The spin of four strongly repelling electrons on a nine-dot piece of the triangular lattice

The dots, with one orbital each, lie on a triangular grid:

 1   2   3   4   5
   6   7   8   9

The 15 nearest-neighbour bonds are 1–2–3–4–5, 6–7–8–9, 1–6, 2–6, 2–7, 3–7, 3–8, 4–8, 4–9 and 5–9. The Hamiltonian is H = −t Σ hᵢⱼ + U Σ nᵢ↑nᵢ↓, where hᵢⱼ = Σσ (c†ᵢσ cⱼσ + h.c.) hops along a bond. Here t = 1, so energies are in units of t.

This finite Hubbard model holds four electrons, and E(S) is its lowest energy with total spin S. Which spin does the ground state have at large U, and from which U on can that be proved?

Each U that suffices for the proof is rounded up, as are bounds marked ≤. Ratios come from the printed numbers.

The one-electron levels are −3.56896, −2.41421, −0.90751, 0.24346, 0.41421, 1, 1.33947, 1.89354 and 2. The fully polarized state fills the lowest four, for an energy of −6.6472 at any U. Let T be the hopping, P project on states with no doubly occupied dot, and Q = 1 − P. At U = ∞ only PTP is left.

S | multiplets in P | in Q | lowest of T | lowest of PTP
0 | 252 | 288 | −11.9663 | −8.4762
1 | 378 | 252 | −10.4596 | −7.9492
2 | 126 | 0 | −6.6472 | −6.6472

The singlet wins at U = ∞, and since that state feels no repulsion, its energy E* ≈ −8.4762 is an upper bound at every U. For another spin, let γ be the height of PTP above E*, and κ the depth of T below E*, so that Q(H − E*)Q ≥ U − κ. With B = QTP, the Schur complement shows that this spin lies above E* once U > κ + ‖B(PTP − E*)⁻¹B†‖, and more crudely once U > κ + ‖B‖²/γ. For S = 1 the crude value is about 1.9834 + 16.65/0.5270. Keeping all of QHQ gives the exact U at which the spin passes E*. Each value is rounded up and verified (0.2 s in all), and covers every larger U. S = 2 has no states in Q, and stays above E*.

S | κ | γ | ‖B‖² | U that suffices: crude | with the resolvent | with all of QHQ
1 | 1.9834 | 0.5270 | 16.65 | 33.6 | 28.5 | 22.3

So the ground state is a singlet for every U ≥ 22.3. The crude test asks for 1.51 times that, and the resolvent for 1.28 times. The singlet's own energy is lower at finite U, and an upper bound found at one U holds for all smaller U. Using it in place of E* extends the proof a step at a time.

from U | E(0) ≤ | first other spin to reach it | proved down to U
22.3 | −9.2013 | 1 | 6.6
6.6 | −10.1993 | 1 | 0.87
0.87 | −11.5915 | none | 0

Together these prove S = 0 for all U ≥ 0. Uncertified values of E(S) − E*, for the spins that depend on U, are:

U | S = 0 | S = 1
1 | −3.065 | −1.686
2 | −2.715 | −1.438
5 | −1.984 | −0.913
10 | −1.337 | −0.444
20 | −0.794 | −0.050
50 | −0.353 | 0.271
100 | −0.183 | 0.394

Other electron numbers N < 9 go the same way, where no spin has over 2600 multiplets.

N | E* | other S | κ | γ | ‖B‖² | U with the resolvent | with all of QHQ
2 | −6.2591 (S = 0) | 1 | −0.2759 | 0.2759 | 0.00 | 0 | 0
3 | −7.7718 (S = 1/2) | 3/2 | −0.8811 | 0.8811 | 0.00 | 0 | 0
5 | −8.0720 (S = 1/2) | 3/2 | 2.1442 | 0.8903 | 16.83 | 18 | 12
5 | the same | 5/2 | −1.8390 | 1.8390 | 0.00 | 0 | 0